Ground-state bootstrap of a loop of three Josephson junctions

Superconducting islands 1 and 2 and the ground, 0, are joined by the junctions 1–0 (area 0.75), 1–2 (flux phase π) and 2–0. A junction of the default area, 1, has capacitance C and Josephson energy 4, in units of e²/2C. A further capacitance 2C joins each of 1–0 and 2–0. H = 4nᵀc⁻¹n + V, where c is the capacitance matrix in units of C, nⱼ = −i ∂/∂φⱼ counts Cooper pairs, with no cut-off, and
  V = −3 cos φ₁ − 4 cos φ₂ + 4 cos(φ₁ − φ₂).
Bound the ground energy E₀ on both sides.

Bounds, including derived ones, are rounded outwards (lower ones down, upper ones up). Gaps and growth factors come from the printed numbers.

Here c = [3.75, −1; −1, 4], so the charging energy is (16n₁² + 8n₁n₂ + 15n₂²)/14. The ground state is invariant under (φ₁, φ₂) → (−φ₁, −φ₂). For an angle θ, write i[H, θ] = 2κm with [θ, m] = i, and V′ = i[m, V]. The stationarity of m sin tθ is the recursion 2κt⟨m cos tθ m⟩ = ⟨V′ sin tθ⟩ − ½κt³⟨cos tθ⟩. For instance, at t = 1:
  θ = φ₁: κ = 8/7, m = n₁ + 0.25n₂, V′ = 3 sin φ₁ + sin φ₂ − 3 sin(φ₁ − φ₂)
    ⟨m cos θ m⟩ = (21 − 8⟨cos φ₁⟩ − 21⟨cos φ₂⟩ − 21⟨cos 2φ₁⟩ − 7⟨cos(φ₁ + φ₂)⟩ + 7⟨cos(φ₁ − φ₂)⟩ + 21⟨cos(2φ₁ − φ₂)⟩)/32
  θ = φ₁ − φ₂: κ = 23/14, m = (12n₁ − 11n₂)/23, V′ = (36 sin φ₁ − 44 sin φ₂ − 92 sin(φ₁ − φ₂))/23
    ⟨m cos θ m⟩ = (−1288 + 616⟨cos φ₁⟩ + 504⟨cos φ₂⟩ − 529⟨cos(φ₁ − φ₂)⟩ − 504⟨cos(2φ₁ − φ₂)⟩ − 616⟨cos(φ₁ − 2φ₂)⟩ + 1288⟨cos(2φ₁ − 2φ₂)⟩)/2116
  θ = φ₂: κ = 15/14, m = (4n₁ + 15n₂)/15, V′ = (12 sin φ₁ + 60 sin φ₂ + 44 sin(φ₁ − φ₂))/15
    ⟨m cos θ m⟩ = (840 − 616⟨cos φ₁⟩ − 225⟨cos φ₂⟩ − 168⟨cos(φ₁ + φ₂)⟩ + 168⟨cos(φ₁ − φ₂)⟩ − 840⟨cos 2φ₂⟩ + 616⟨cos(φ₁ − 2φ₂)⟩)/900

For a real periodic F, H is the local energy ε = (H exp F)/exp F plus a positive form in the operators ∂ⱼ − ∂ⱼF. Take
  F = 0.7 cos φ₁ + cos φ₂ − 0.9 cos(φ₁ − φ₂)
  ∂₁F = −0.7 sin φ₁ + 0.9 sin(φ₁ − φ₂)
  ∂₂F = −sin φ₂ − 0.9 sin(φ₁ − φ₂)
  ε = (−4147 − 4180 cos φ₁ − 6688 cos φ₂ + 784 cos 2φ₁ + 560 cos(φ₁ + φ₂) + 6500 cos(φ₁ − φ₂) + 1500 cos 2φ₂ − 1512 cos(2φ₁ − φ₂) − 1980 cos(φ₁ − 2φ₂) + 1863 cos(2φ₁ − 2φ₂))/2800
A sum of squares proves ε ≥ −3.93, so E₀ ≥ −3.93. With more harmonics,
  F = 0.81 cos φ₁ + 1.11 cos φ₂ − 1.19 cos(φ₁ − φ₂) + 0.01 cos(2φ₁ − φ₂) + 0.06 cos(φ₁ − 2φ₂) − 0.04 cos(2φ₁ − 2φ₂)
  ε = (−619189 − 278608 cos φ₁ − 506552 cos φ₂ + 103422 cos 2φ₁ + 71424 cos(φ₁ + φ₂) + 417712 cos(φ₁ − φ₂) + 177039 cos 2φ₂ − 199200 cos(2φ₁ − φ₂) − 203046 cos(φ₁ − 2φ₂) + 4536 cos(3φ₁ − φ₂) + 261433 cos(2φ₁ − 2φ₂) + 34632 cos(φ₁ − 3φ₂) − 23882 cos(3φ₁ − 2φ₂) − 68088 cos(2φ₁ − 3φ₂) + 63 cos(4φ₁ − 2φ₂) + 44296 cos(3φ₁ − 3φ₂) + 2160 cos(2φ₁ − 4φ₂) − 560 cos(4φ₁ − 3φ₂) − 3264 cos(3φ₁ − 4φ₂) + 1472 cos(4φ₁ − 4φ₂))/280000
Now ε ≥ −3.78, so E₀ ≥ −3.78.

At level L, an operator O combines products of up to L of V's exponentials, and of up to L − 1 with one nⱼ. Every state has ⟨O†O⟩ ≥ 0, and the ground state is stationary and has ⟨O†[H, O]⟩ ≥ 0 too. The least and greatest ⟨H⟩ that they allow bound E₀, by exactly checked semidefinite duals. The gap is from the lower bound to the best trial energy, relative to the zero-point energy, E₀ − min V ≈ 2.21.

L | operators | lower, from ⟨O†O⟩ alone | lower | upper | gap | seconds
1 | 9 | −3.99 | −3.78 | none | 0.15 | 0.06
2 | 33 | −3.492 | −3.4596 | −2.83 | 0.0027 | 0.4
3 | 75 | −3.4589 | −3.453692 | −3.16 | 1.1×10⁻⁵ | 4

Trial states give E₀ ≤ −2.97 (a product state) and E₀ ≤ −3.453668 (all |nⱼ| ≤ 15). The bootstrap's upper bound can't pass about −3.35, the ground energy with n shifted by (0.5, 0), whose commutators are the same. With constraints left out at level 2:

restriction | lower | distance from the best trial energy grows by
no exponential multiplies an nⱼ | −3.516 | ×11
only multiples of one term's angle | −3.470 | ×2.8
no product of two exponentials | −3.509 | ×9.3
no new operator uses φ₁ − φ₂ | −3.512 | ×9.8
no new operator uses φ₂ | −3.505 | ×8.7

The constraints bound other means too. The last two columns are uncertified.

mean of | certified at level 2, with ⟨H⟩ ≤ the trial energy | an optimum of ⟨O†O⟩ ≥ 0 at level 1 | product state
cos φ₁ | [−0.103, −0.008] | 0.16 | 0.17
cos(φ₁ − φ₂) | [−0.533, −0.460] | −0.48 | −0.28
cos φ₂ | [0.603, 0.647] | 0.57 | 0.62
n₁² | [0.244, 0.302] | 0.27 | 0.41
n₁n₂ | [−0.288, −0.221] | −0.21 | 0 within 10⁻⁴
n₂² | [0.633, 0.703] | 0.50 | 0.65

The mean of −3 cos φ₁ is provably positive, so that term is frustrated. O = −sin φ₁ + 0.9 sin φ₂ − 0.5 sin(φ₁ − φ₂) has zero mean, ⟨O[H, O]⟩ ≤ 1.326 and ⟨O²⟩ ≥ 2.192, so E₁ − E₀ ≤ 0.605 (diagonalization gives 0.483). With a flux phase of 0 on junction 1–2 instead, level 2 and a trial state put E₀ in [−7.4398, −7.4378], lower by at least 3.98. With a flux phase of π/2 on junction 1–2 instead, level 2 and a trial state put E₀ in [−6.2560, −6.2541], lower by at least 2.80. The harmonic approximation min V + ½Σω, with min V ≈ −5.667 and ω ≈ 1.86, 3.43, gives −3.022, which is provably too high.